The spectral gap from a supersymmetric partner

(a) On the line let W = −(1/4)e^(−x) − 3 + e^x and H₋ = −d²/dx² + W² − W′. Its gap Δ is the slowest relaxation rate of the diffusion dX = −2W(X)dt + √2·dB. Bound Δ.
(b) As in (a), with W = −(3/2)e^(−x) − 3 + e^x.

Bounds are rounded outwards (lower ones down, upper ones up). Percentages come from the rounded numbers as printed.

(a) With Q = d/dx + W, H₋ = Q†Q annihilates the normalizable exp(−∫W). QQ† has the same spectrum without that zero, so Δ is the lowest level of H = QQ† = −d²/dx² + V, with V = W² + W′. Put y = e^(−x) > 0, so that y′ = −y and V = y²/16 + 7y/4 + 17/2 − 5/y + 1/y².

As H = H₋ + 2W′ and
  y(2W′ − 2) = y²/2 − 2y + 2 = (1/2)(y − 2)² ≥ 0
the Bakry–Émery bound is Δ ≥ 2.

For real w(x), integrating ‖ψ′ + wψ‖² by parts gives H = A†A + U, with A = d/dx + w and U = V + w′ − w². As A†A ≥ 0, Δ ≥ inf U, and a number lies under U if the difference can be written with no negative term.

With w = a/y, U = y²/16 + 7y/4 + 17/2 + (a − 5)/y + (1 − a²)/y², and inf U is largest near a = 0.190. For w = 1/(4y),
  w′ = 1/(4y) and w² = 1/(16y²)
  U = y²/16 + 7y/4 + 17/2 − 19/(4y) + 15/(16y²)
  y²(U − 25/8) = y⁴/16 + 7y³/4 + 43y²/8 − 19y/4 + 15/16 = (y − 3/8)²(y²/16 + 16y/9 + 20/3) + 11y³/576 + 101y²/3072 ≥ 0
so Δ ≥ 25/8 > 3.12.

With w = b + a/y, U = y²/16 + 7y/4 + 17/2 − b² + (−2ab + a − 5)/y + (1 − a²)/y², and inf U is largest near a = 1.00 and b = −2.19. For w = 1/y − 9/4,
  w′ = 1/y and w² = 81/16 − 9/(2y) + 1/y²
  U = y²/16 + 7y/4 + 55/16 + 1/(2y)
  y(U − 213/40) = y³/16 + 7y²/4 − 151y/80 + 1/2 = (y − 3/5)²(y/16 + 19/440) + (98/55)(y − 73/140)² ≥ 0
so Δ ≥ 213/40 > 5.32.

With w = ky + b + a/y, U = (1/16 − k²)y² + (−2bk − k + 7/4)y − 2ak − b² + 17/2 + (−2ab + a − 5)/y + (1 − a²)/y², and inf U is largest near a = 1.00, b = −2.10 and k = −0.250. For w = −y/4 − 21/10 + 1/y,
  w′ = y/4 + 1/y and w² = y²/16 + 21y/20 + 391/100 − 21/(5y) + 1/y²
  U = 19y/20 + 459/100 + 1/(5y)
  y(U − 273/50) = 19y²/20 − 87y/100 + 1/5 = (19/20)(y − 87/190)² + 31/38000 ≥ 0
so Δ ≥ 273/50 = 5.46.

No orthogonality is needed for an upper bound on the partner. Take ψ = φ = y⁴ e^(−8y), so that ψ′/φ = 8y − 4. Averaging over the normalized φ², ⟨yⁿ⁺¹⟩/⟨yⁿ⟩ = (n + 8)/16, so ⟨1/y²⟩ = 128/21, ⟨1/y⟩ = 16/7, ⟨y⟩ = 1/2 and ⟨y²⟩ = 9/32. Then
  kinetic = ⟨64y² − 64y + 16⟩ = 18 − 32 + 16 = 2
  potential = ⟨y²/16 + 7y/4 + 17/2 − 5/y + 1/y²⟩ = 9/512 + 7/8 + 17/2 − 80/7 + 128/21 = 6235/1536
and Δ ≤ 2 + 6235/1536 = 9307/1536 < 6.06.

So 5.46 ≤ Δ ≤ 6.06, a gap of 11% of Δ itself. Numerically (uncertified) Δ ≈ 5.565. On the same scale the lower bounds 2.00, 3.12, 5.32 and 5.46 miss it by 64%, 44%, 4.4% and 1.9%, and the upper by 8.9%.

(b) Put y = e^(−x) > 0, so that y′ = −y and V = 9y²/4 + 21y/2 + 6 − 5/y + 1/y².

As H = H₋ + 2W′ and
  y(2W′ − 39/8) = 3y² − 39y/8 + 2 = 3(y − 13/16)² + 5/256 ≥ 0
the Bakry–Émery bound is Δ ≥ 39/8 > 4.87.

With w = b + a/y, U = 9y²/4 + 21y/2 + 6 − b² + (−2ab + a − 5)/y + (1 − a²)/y², and inf U is largest near a = 1.00 and b = −2.78. For w = 1/y − 3,
  w′ = 1/y and w² = 9 − 6/y + 1/y²
  U = 9y²/4 + 21y/2 − 3 + 2/y
  y(U − 13/2) = 9y³/4 + 21y²/2 − 19y/2 + 2 = (9/4)y(y − 1/3)² + 12(y − 13/32)² + 5/256 ≥ 0
so Δ ≥ 13/2 = 6.5.

With w = ky + b + a/y, U = (9/4 − k²)y² + (−2bk − k + 21/2)y − 2ak − b² + 6 + (−2ab + a − 5)/y + (1 − a²)/y², and inf U is largest near a = 1.00, b = −2.31 and k = −1.50. For w = −3y/2 − 9/4 + 1/y,
  w′ = 3y/2 + 1/y and w² = 9y²/4 + 27y/4 + 33/16 − 9/(2y) + 1/y²
  U = 21y/4 + 63/16 + 1/(2y)
  y(U − 43/6) = 21y²/4 − 155y/48 + 1/2 = (21/4)(y − 155/504)² + 167/48384 ≥ 0
so Δ ≥ 43/6 > 7.16.

Take ψ = φ = y⁵ e^(−12y), so that ψ′/φ = 12y − 5. Averaging over the normalized φ², ⟨yⁿ⁺¹⟩/⟨yⁿ⟩ = (n + 10)/24, so ⟨1/y²⟩ = 8, ⟨1/y⟩ = 8/3, ⟨y⟩ = 5/12 and ⟨y²⟩ = 55/288. Then
  kinetic = ⟨144y² − 120y + 25⟩ = 55/2 − 50 + 25 = 5/2
  potential = ⟨9y²/4 + 21y/2 + 6 − 5/y + 1/y²⟩ = 55/128 + 35/8 + 6 − 40/3 + 8 = 2101/384
and Δ ≤ 5/2 + 2101/384 = 3061/384 < 7.98.

So 7.16 ≤ Δ ≤ 7.98, a gap of 11% of Δ itself. Numerically (uncertified) Δ ≈ 7.472. On the same scale the lower bounds 4.87, 6.50 and 7.16 miss it by 35%, 13% and 4.2%, and the upper by 6.8%.